Weighted cluster bounds for the extended Hubbard model on a chain with four-rings, 7-rings and five sites per cell at n = 8/5

Spin-½ electrons move on an infinite one-dimensional lattice with sites A, B, C, D and E in each cell. Each cell's bonds, with the far end's cell offset in brackets, are of four types:
  α: A–D
  β: B–C, B–E
  γ: C–D, A–E(1)
  δ: B–C(1), E–B(1)
Coordination numbers are 2 for A and D, 4 for B, and 3 for C and E.

  H = Σ_bonds [−t T_ij + V n_i n_j] + Σ_sites U d_i,

with T_ij = Σ_σ (c†_iσ c_jσ + h.c.), n_i = n_i↑ + n_i↓ and d_i = n_i↑ n_i↓. Here t = 1, V = 0.5 and U = 2. There are n = 8/5 electrons per site, or 8 per cell, and e is the ground-state energy per site. How well do clusters of 2 to 8 sites bound e from below?

Bounds are rounded outwards (lower ones down, upper ones up), and levels are rounded down unless marked “about”; a tiny safety margin can shift even round values. Unless stated otherwise, gaps and percentages come from the printed numbers.

Single bonds. Sharing each site's terms equally among its bonds writes H − μ Σ n_i, with μ = 7, as a sum of two-site operators h.
  α, 1 per cell (1 = A, 2 = D): h = −T_12 + 0.5 n_1 n_2 + (d_1 + d_2) − 3.5(n_1 + n_2). With N = 0 to 4 electrons the lowest levels are 0, −4.5, −6.25 − 0.25√65 ≥ −8.2656, −9.5 and −10.
  β, 2 per cell (1 = B, 2 = C): h = −T_12 + 0.5 n_1 n_2 + 0.5 d_1 + (2/3) d_2 − 1.75 n_1 − (7/3) n_2. The levels are 0, −37/12, −5.6013, −109/24 − (1/24)√601 ≥ −5.5632 and −5.
  γ, 2 per cell (1 = C, 2 = D): h = −T_12 + 0.5 n_1 n_2 + (2/3) d_1 + d_2 − (7/3) n_1 − 3.5 n_2. The levels are 0, −35/12 − (1/12)√193 ≥ −4.0744, −7.3775, −8 and −8.
  δ, 2 per cell (1 = B, 2 = C): the same h as β.
A cell has ⟨Σ n_i⟩ = 8, so e ≥ [−10 + 2 × (−5.6013) + 2 × (−8) + 2 × (−5.6013) + 7 × 8]/5 ≥ 1.5189.

Upper bounds come from trial states. Uncorrelated sites, filled at random so as to minimize just the on-site terms, have energy 2.992. A Hartree–Fock state in a doubled cell (local spins up to 0.07, hardly any net spin) gives e ≤ 2.0305. Matrix-product states of bond dimension 16, 40 and 100 give e ≤ 2.0404, 2.0229 and 2.0161. A gap is the distance from a lower bound to 2.0161, relative to the energy 2.992 − 2.0161 = 0.9759 gained over the uncorrelated sites.

Anderson's clusters. Averaging a ground state over the lattice's symmetries keeps its energy and gives equivalent terms equal means. The equivalent sites are A ~ D and C ~ E. So if a cluster operator h has the same total coefficient, for each type of term, as one cell of H − μ Σ n_i, then 5e − 8μ = ⟨h⟩, which is at least the lowest level λ of h over all sectors of particle number and Sᶻ. Each bound has its own best μ, and a cluster's means refer to a mixture of the lowest states of h with the right density. Several clusters (I, II, …) may share h, and then their λ add. In equal sharing, each of them counts once for every symmetric copy that it has per cell. The table gives the lower bound on e when each total is shared equally, and when the shares are optimized. Sites are named by position, so B1 is site B of cell 1.
row | sites | shape | bonds | largest sector | equal weights | optimized | gap | seconds
(a) | A0 B1 E1; B0 E0 C1; A0 C0 D0 | path; path; path | 1β 1γ; 1β 1δ; 1α 1γ | 9 | 1.2367 | 1.6263 | 40% | 0.2
(b) | A0 C0 D0; B0 E0 B1 | path; path | 1α 1γ; 1β 1δ | 9 | 1.3956 | 1.6456 | 38% | <0.1
(c) | A0 B0 C0 D0; B0 E0 B1 C1 | path; 4-ring | 1α 1β 1γ; 2β 2δ | 36 | 1.4998 | 1.7407 | 28% | 0.1
(d) | A0 B1 E1 B2; A0 C0 D0 E1 | star; path | 1β 1γ 1δ; 1α 2γ | 36 | 1.1330 | 1.6728 | 35% | 0.2
(e) | A0 B0 C0 D0 C1 | path | 1α 1β 1γ 1δ | 100 | 1.4423 | 1.6282 | 40% | 0.2
(f) | A0 D0 B1 E1 B2 | tree | 1α 1β 1γ 1δ | 100 | 1.6141 | 1.6981 | 33% | 0.2
(g) | A0 D0 B1 E1 B2 C2 | 4-ring, two dangling sites | 1α 2β 1γ 2δ | 400 | 1.6601 | 1.8594 | 16% | 0.5
(h) | A0 C0 D0 B1 E1 B2 | tree | 1α 1β 2γ 1δ | 400 | 1.3236 | 1.7019 | 32% | 0.3
(i) | A0 B0 C0 D0 E0 B1 C1 | 4-ring, three dangling sites | 1α 3β 1γ 2δ | 1225 | 1.6091 | 1.8195 | 20% | 1
(j) | A0 D0 B1 E1 B2 C2 D2 | 4-ring, three dangling sites | 1α 2β 2γ 2δ | 1225 | 1.8098 | 1.8756 | 14% | 1
(k) | A0 B0 C0 D0 E0 B1 C1 E1 | 4-ring, two 7-rings | 1α 4β 2γ 2δ | 4900 | 1.8272 | 1.8352 | 19% | 7
(l) | A0 D0 B1 E1 A2 B2 C2 D2 | 4-ring, four dangling sites | 2α 2β 2γ 2δ | 4900 | 1.7899 | 1.8771 | 14% | 7
With equal weights (d), (e), (h), (i) and (l) each lose to some smaller cluster. Optimized, (g) with 6 sites beats every equal-weight row. At equal size, optimized (l) beats (k) despite having fewer bonds.

Number the sites as listed, from 1. Row (b) has bonds α 13, γ 23 in I and β 12, δ 23 in II. Its optimized weights, at μ = 6.79, round to
  h on I = −T_13 − 2 T_23 + 0.22 d_1 + 3.78 d_3 − 0.67 d_2 + 0.5 n_1 n_3 + n_2 n_3 − 2.2 n_1 − 11.38 n_3 − 2.45 n_2.
  h on II = −2 T_12 − 2 T_23 + d_1 + d_3 + 4.67 d_2 + n_1 n_2 + n_2 n_3 − 3.4 n_1 − 3.39 n_3 − 11.13 n_2.
With 0, 1, 2, … electrons the lowest levels are about 0.00, −11.91, −20.43, −21.66, −22.726, −22.728, −22.730 on I; 0.00, −12.05, −20.39, −22.09, −23.363, −22.75, −21.17 on II. The proved minima give e ≥ [−22.7301 − 23.3632 + 6.79 × 8]/5 ≥ 1.6453. A separate certificate, not shown, has less rounded coefficients, and its own minima over all particle numbers give 1.6456.

Row (c) has bonds α 14, β 23, γ 34 in I and β 12 34, δ 14 23 in II. Its optimized weights, at μ = 5.85, round to
  h on I = −T_14 − 0.87 T_23 − 2 T_34 + 0.85 d_1 + 3.15 d_4 + 0.38 d_2 + 1.27 d_3 + 0.5 n_1 n_4 + 0.06 n_2 n_3 + n_3 n_4 − 2.6 n_1 − 9.1 n_4 − 1.1 n_2 − 5.41 n_3.
  h on II = −1.13(T_12 + T_34)/2 − 2(T_14 + T_23)/2 + 1.62(d_1 + d_3)/2 + 2.73(d_2 + d_4)/2 + 0.94(n_1 n_2 + n_3 n_4)/2 + (n_1 n_4 + n_2 n_3)/2 − 4.75(n_1 + n_3)/2 − 6.29(n_2 + n_4)/2.
The levels are about 0.00, −10.10, −17.94, −20.76, −23.08, −24.18, −24.905, −24.913, −24.53 on I; 0.00, −4.37, −8.27, −10.80, −12.77, −13.186, −13.188, −11.81, −9.97 on II. The proved minima give e ≥ [−24.9128 − 13.1880 + 5.85 × 8]/5 ≥ 1.7398. A separate certificate with less rounded coefficients gives 1.7407.

Row (g) has bonds α 12, β 34 56, γ 14, δ 36 45. Its optimized weights, at μ = 5.37, round to
  h = −T_12 − 1.19 T_34 − 0.81 T_56 − 2 T_14 − 0.81 T_36 − 1.19 T_45 + 4.71 d_1 − 0.71 d_2 + d_3 + d_5 + 3.18 d_4 + 0.82 d_6 + 0.5 n_1 n_2 + 0.93 n_3 n_4 + 0.07 n_5 n_6 + n_1 n_4 + 0.07 n_3 n_6 + 0.93 n_4 n_5 − 9.76 n_1 − 0.98 n_2 − 2.69 n_3 − 2.68 n_5 − 9.45 n_4 − 1.29 n_6.
The levels are about 0.00, −11.81, −21.53, −26.32, −29.57, −31.24, −32.45, −33.26, −33.649, −33.658, −33.668, −32.03, −29.70. The proved minimum gives e ≥ [−33.6681 + 5.37 × 8]/5 ≥ 1.8583. A separate certificate with less rounded coefficients gives 1.8594.

Row (j) has bonds α 12, β 34 56, γ 14 67, δ 36 45. In its certificate, at μ = 5.49, h is the sum over rows of the coefficient times the average of the operators.
operators | equal share | mean at equal shares (uncertified) | optimized coefficient, rounded
T_ij on β bonds, total −2:
  T_34 | 1/2 | 0.82 | −1.07
  T_56 | 1/2 | 0.98 | −0.93
T_ij on γ bonds, total −2:
  T_14 | 1/2 | 0.65 | −1.28
  T_67 | 1/2 | 0.34 | −0.72
T_ij on δ bonds, total −2:
  T_36 | 1/2 | 0.98 | −0.93
  T_45 | 1/2 | 0.82 | −1.07
d_i on A and D, total 4:
  d_1 | 1/3 | 0.41 | 3.74
  d_2 | 1/3 | 0.81 | −0.96
  d_7 | 1/3 | 0.93 | 1.22
d_i on B, total 2:
  d_3 | 1/2 | 0.47 | 1
  d_5 | 1/2 | 0.47 | 1
d_i on C and E, total 4:
  d_4 | 1/2 | 0.63 | 2.36
  d_6 | 1/2 | 0.59 | 1.64
n_i n_j on β bonds, total 1:
  n_3 n_4 | 1/2 | 2.18 | 0.59
  n_5 n_6 | 1/2 | 2.08 | 0.41
n_i n_j on γ bonds, total 1:
  n_1 n_4 | 1/2 | 2.16 | 0.7
  n_6 n_7 | 1/2 | 2.98 | 0.3
n_i n_j on δ bonds, total 1:
  n_3 n_6 | 1/2 | 2.08 | 0.41
  n_4 n_5 | 1/2 | 2.18 | 0.59
n_i on A and D, total −10.98:
  n_1 | 1/3 | 1.39 | −7.83
  n_2 | 1/3 | 1.81 | −0.89
  n_7 | 1/3 | 1.93 | −2.26
n_i on B, total −5.49:
  n_3 | 1/2 | 1.42 | −2.74
  n_5 | 1/2 | 1.42 | −2.75
n_i on C and E, total −10.98:
  n_4 | 1/2 | 1.61 | −6.69
  n_6 | 1/2 | 1.55 | −4.29
The terms that leave no choice add −T_12 + 0.5 n_1 n_2.
The levels are about 0.00, −8.87, −16.17, −21.29, −25.69, −28.86, −31.38, −32.69, −33.68, −34.21, −34.539, −34.542, −34.542, −32.97, −30.90. The proved minimum gives e ≥ [−34.5424 + 5.49 × 8]/5 ≥ 1.8755. A separate certificate with less rounded coefficients gives 1.8756. Equal weights let ⟨n_6 n_7⟩ exceed ⟨n_1 n_4⟩ by 0.82, and the optimum brings both to about 2.60.

Reweighting (j) gains 0.0658, or 32% of its gap at equal weights. By the unrounded bounds of separate runs, reweighting only n_i gives 95% of that gain, only d_i gives 95%, only n_i n_j gives 79% and only T_ij gives 30%. Reweighting all but n_i gives 96%, all but d_i gives 98%, all but n_i n_j gives over 99% and all but T_ij gives 97%.

The gap 0.1405 of (j) splits among the terms of H by the difference of their uncertified means:
term | coefficient per site | mean in the bound | in the best trial state | part of the gap
T_ij on α bonds | −0.2 | 0.453 | 0.406 | 0.009
T_ij on β bonds | −0.4 | 0.911 | 0.856 | 0.022
T_ij on γ bonds | −0.4 | 0.562 | 0.491 | 0.028
T_ij on δ bonds | −0.4 | 0.911 | 0.676 | 0.094
d_i on A and D | 0.8 | 0.762 | 0.784 | 0.018
d_i on B | 0.4 | 0.512 | 0.366 | −0.058
d_i on C and E | 0.8 | 0.552 | 0.617 | 0.052
n_i n_j on α bonds | 0.1 | 3.048 | 3.138 | 0.009
n_i n_j on β bonds | 0.2 | 2.098 | 1.907 | −0.038
n_i n_j on γ bonds | 0.2 | 2.600 | 2.790 | 0.038
n_i n_j on δ bonds | 0.2 | 2.098 | 1.932 | −0.033

Result: 1.8771 ≤ e ≤ 2.0161, a gap of 14%. The lower bound comes from row (l), by a separate certificate that is not shown. The best mean-field energy found, 2.0305, is too high by 0.0144 to 0.1534.